What does it cost to align the spins of U²¹⁺?

The uranium ion U²¹⁺ has 71 electrons and a fixed nucleus, with H = Σᵢ(−½∇ᵢ² − 92/rᵢ) + W (continuum, nonrelativistic, atomic units), where W sums 1/rᵢⱼ over 2485 pairs. Bound the lowest energy E(S) at total spin S = 1/2, 11/2, 23/2, 33/2, 43/2, 53/2, 61/2, 69/2 and 71/2, and compare it with the ground state's, E₀.

Bounds, including those on the percentage cost of full polarization, are rounded outwards (lower ones down, upper ones up). Gaps and percentages come from the printed numbers.

The Hartree–Fock determinant [Xe] 4f¹⁴ 5d³ ⁴F gives E₀ ≤ −25509. A multiplet of spin S or more has a component with 71/2 + S electrons up and 71/2 − S down, which fill levels separately. Without W, shell n holds n² of each at −4232/n²:

S | up, by shell | down, by shell | Σ 1/(2n²) | E(S) ≥
1/2 | 1 + 4 + 9 + 16 + 6 | 1 + 4 + 9 + 16 + 5 | 211/50 | −35719
11/2 | 1 + 4 + 9 + 16 + 11 | 1 + 4 + 9 + 16 | 211/50 | −35719
23/2 | 1 + 4 + 9 + 16 + 17 | 1 + 4 + 9 + 10 | 1661/400 | −35147
33/2 | 1 + 4 + 9 + 16 + 22 | 1 + 4 + 9 + 5 | 3277/800 | −34671
43/2 | 1 + 4 + 9 + 16 + 25 + 2 | 1 + 4 + 9 | 145/36 | −34092
53/2 | 1 + 4 + 9 + 16 + 25 + 7 | 1 + 4 + 4 | 275/72 | −32328
61/2 | 1 + 4 + 9 + 16 + 25 + 11 | 1 + 4 | 263/72 | −30918
69/2 | 1 + 4 + 9 + 16 + 25 + 15 | 1 | 77/24 | −27156
71/2 | 1 + 4 + 9 + 16 + 25 + 16 | 0 | 49/18 | −23041

This already excludes S = 71/2 for the ground state. Smearing the 71 electrons to Gaussians of width s lowers their repulsion, and their difference from a screening charge (charges q shaped like exp(−r²/a²)) has a positive Coulomb energy. Dropping that square gives Onsager's inequality W ≥ Σᵢu(rᵢ) − D, with u(r) = maxₛ[Σq erf(r/√(a² + s²))/r − 1/(√(2π)s)] and D = ΣΣqq′/√(π(a² + a′²)). That leaves independent electrons, whose lowest levels we add up. In −½∇² − 92/r + u with no condition on the spin, (q, a) = (3.4, 0.022), (13.3, 0.077), (31.7, 0.23), (22.3, 0.52) gives D ≤ 8579.49 and, per electron, the lower bounds 1s² −3740.00, 2s² −668.50, 2p⁶ −649.14, 3s² −183.68, 3p⁶ −173.85, 3d¹⁰ −155.02, 4s² −60.14, 4p⁶ −55.50, 4d¹⁰ −46.71, 4f¹⁴ −34.52, 5s² −25.68, 5p⁶ −23.72, 5d³ −20.17, so E₀ ≥ −17330.35 − 8579.49 ≥ −25910.

Refitting the screening for each S, and taking a determinant of that spin, brackets each excitation energy:

S | determinant | E(S) ≤ | E(S) ≥ | E(S) − E₀
1/2 | [Xe] 4f¹⁴ 5d³ | −25509 | −25910 | 0 to 401
11/2 | [Kr] 4d¹⁰ 4f¹⁴ 5s 5p³ 5d⁵ 5f² | −25487 | −25885 | 0 to 423
23/2 | [Kr] 4d¹⁰ 4f⁸ 5s 5p³ 5d⁵ 5f⁷ 6s | −25372 | −25756 | 0 to 538
33/2 | [Kr] 4d⁶ 4f⁷ 5s 5p³ 5d⁵ 5f⁷ 5g² 6s 6p³ | −25194 | −25565 | 0 to 716
43/2 | [Ar] 3d¹⁰ 4s 4p³ 4d⁵ 4f⁷ 5s 5p³ 5d⁵ 5f⁷ 5g⁷ 6s 6p³ | −24952 | −25305 | 204 to 958
53/2 | [Ar] 3d⁵ 4s 4p³ 4d⁵ 4f⁷ 5s 5p³ 5d⁵ 5f⁷ 5g⁹ 6s 6p³ 6d³ | −24138 | −24457 | 1052 to 1772
61/2 | [Ne] 3s 3p³ 3d⁵ 4s 4p³ 4d⁵ 4f⁷ 5s 5p³ 5d⁵ 5f⁷ 5g⁹ 6s 6p³ 6d⁵ 6f² | −23355 | −23642 | 1867 to 2555
69/2 | 1s² 2s 2p³ 3s 3p³ 3d⁵ 4s 4p³ 4d⁵ 4f⁷ 5s 5p³ 5d⁵ 5f⁷ 5g⁹ 6s 6p³ 6d⁵ 6f⁶ | −20513 | −20737 | 4772 to 5397
71/2 | 1s 2s 2p³ 3s 3p³ 3d⁵ 4s 4p³ 4d⁵ 4f⁷ 5s 5p³ 5d⁵ 5f⁷ 5g⁹ 6s 6p³ 6d⁵ 6f⁷ | −16669 | −16857 | 8652 to 9241

Here are the certificates for four of these rows. For S = 33/2, (q, a) = (3.2, 0.021), (13, 0.075), (26, 0.21), (28.1, 0.6) and D ≤ 7808.14 (the unrounded sum of self-energies near 195, 899, 1284, 525 and cross terms near 603, 445, 169, 1710, 682, 1297). For S = 43/2, (q, a) = (2.6, 0.019), (9.8, 0.064), (24.1, 0.17), (34, 0.58) and D ≤ 7555.84 (the unrounded sum of self-energies near 142, 599, 1363, 795 and cross terms near 431, 413, 172, 1467, 644, 1530). For S = 61/2, (q, a) = (2.8, 0.02), (10.6, 0.067), (21.9, 0.23), (34.9, 0.63) and D ≤ 6420.46 (the unrounded sum of self-energies near 156, 669, 832, 771 and cross terms near 479, 300, 175, 1093, 659, 1286). For S = 71/2, (q, a) = (3, 0.033), (11.3, 0.11), (27.1, 0.31), (29.3, 0.75) and D ≤ 5380.51 (the unrounded sum of self-energies near 109, 463, 945, 457 and cross terms near 333, 294, 132, 1050, 493, 1104). Lower bounds on the filled levels:

subshell | S = 33/2 | S = 43/2 | S = 61/2 | S = 71/2
1s | 1↑ 1↓ −3755.41 | 1↑ 1↓ −3764.35 | 1↑ 1↓ −3808.46 | 1↑ −3914.58
2s | 1↑ 1↓ −684.30 | 1↑ 1↓ −691.21 | 1↑ 1↓ −730.57 | 1↑ −784.57
2p | 3↑ 3↓ −665.05 | 3↑ 3↓ −672.40 | 3↑ 3↓ −712.89 | 3↑ −774.88
3s | 1↑ 1↓ −198.33 | 1↑ 1↓ −203.28 | 1↑ −229.06 | 1↑ −251.60
3p | 3↑ 3↓ −188.66 | 3↑ 3↓ −193.76 | 3↑ −220.80 | 3↑ −245.67
3d | 5↑ 5↓ −170.15 | 5↑ 5↓ −175.52 | 5↑ −205.82 | 5↑ −233.97
4s | 1↑ 1↓ −70.28 | 1↑ −73.53 | 1↑ −85.02 | 1↑ −94.52
4p | 3↑ 3↓ −65.71 | 3↑ −69.02 | 3↑ −80.89 | 3↑ −91.10
4d | 5↑ 1↓ −57.14 | 5↑ −60.58 | 5↑ −73.40 | 5↑ −84.39
4f | 7↑ −45.69 | 7↑ −49.31 | 7↑ −63.90 | 7↑ −74.77
5s | 1↑ −29.95 | 1↑ −30.89 | 1↑ −35.66 | 1↑ −39.58
5p | 3↑ −27.88 | 3↑ −28.80 | 3↑ −33.60 | 3↑ −37.69
5d | 5↑ −24.09 | 5↑ −24.98 | 5↑ −29.85 | 5↑ −34.03
5f | 7↑ −19.29 | 7↑ −20.09 | 7↑ −24.99 | 7↑ −28.81
5g | 2↑ −14.36 | 7↑ −15.14 | 9↑ −19.10 | 9↑ −22.25
6s | 1↑ −15.94 | 1↑ −16.14 | 1↑ −17.96 | 1↑ −19.35
6p | 3↑ −14.99 | 3↑ −15.18 | 3↑ −16.97 | 3↑ −18.39
6d | empty | empty | 5↑ −15.20 | 5↑ −16.56
6f | empty | empty | 2↑ −12.95 | 7↑ −14.05

So E(33/2) ≥ −17756.03 − 7808.14 ≥ −25565, E(43/2) ≥ −17748.98 − 7555.84 ≥ −25305, E(61/2) ≥ −17221.26 − 6420.46 ≥ −23642 and E(71/2) ≥ −11475.80 − 5380.51 ≥ −16857. As −25305 > −25509, every ground state of U²¹⁺ has S ≤ 41/2. S = 33/2 is not excluded: its determinant is 315 above the best one, but its gap is 371. Between neighbouring rows the bounds prove E(43/2) < E(53/2), E(53/2) < E(61/2), E(61/2) < E(69/2) and E(69/2) < E(71/2).

Each gap, split by evaluating the steps in the determinant, against its exchange energy X (uncertified):

S | gap | smearing loss | dropped square | the rest | X | gap/X
1/2 | 401 | 174 | 223 | 4 | 414 | 0.97
11/2 | 398 | 173 | 221 | 4 | 415 | 0.96
23/2 | 384 | 167 | 215 | 2 | 408 | 0.94
33/2 | 371 | 159 | 208 | 4 | 402 | 0.92
43/2 | 353 | 151 | 199 | 3 | 403 | 0.88
53/2 | 319 | 134 | 182 | 3 | 385 | 0.83
61/2 | 287 | 119 | 166 | 2 | 378 | 0.76
69/2 | 224 | 89 | 132 | 3 | 350 | 0.64
71/2 | 188 | 69 | 117 | 2 | 328 | 0.57

From S = 1/2 to 71/2 the antiparallel pairs, which no Fermi hole keeps apart, go from 1260 to 0, and the smearing loss from 42% to 21% of X. Full polarization costs between 33.9% and 35.7% of the total binding energy.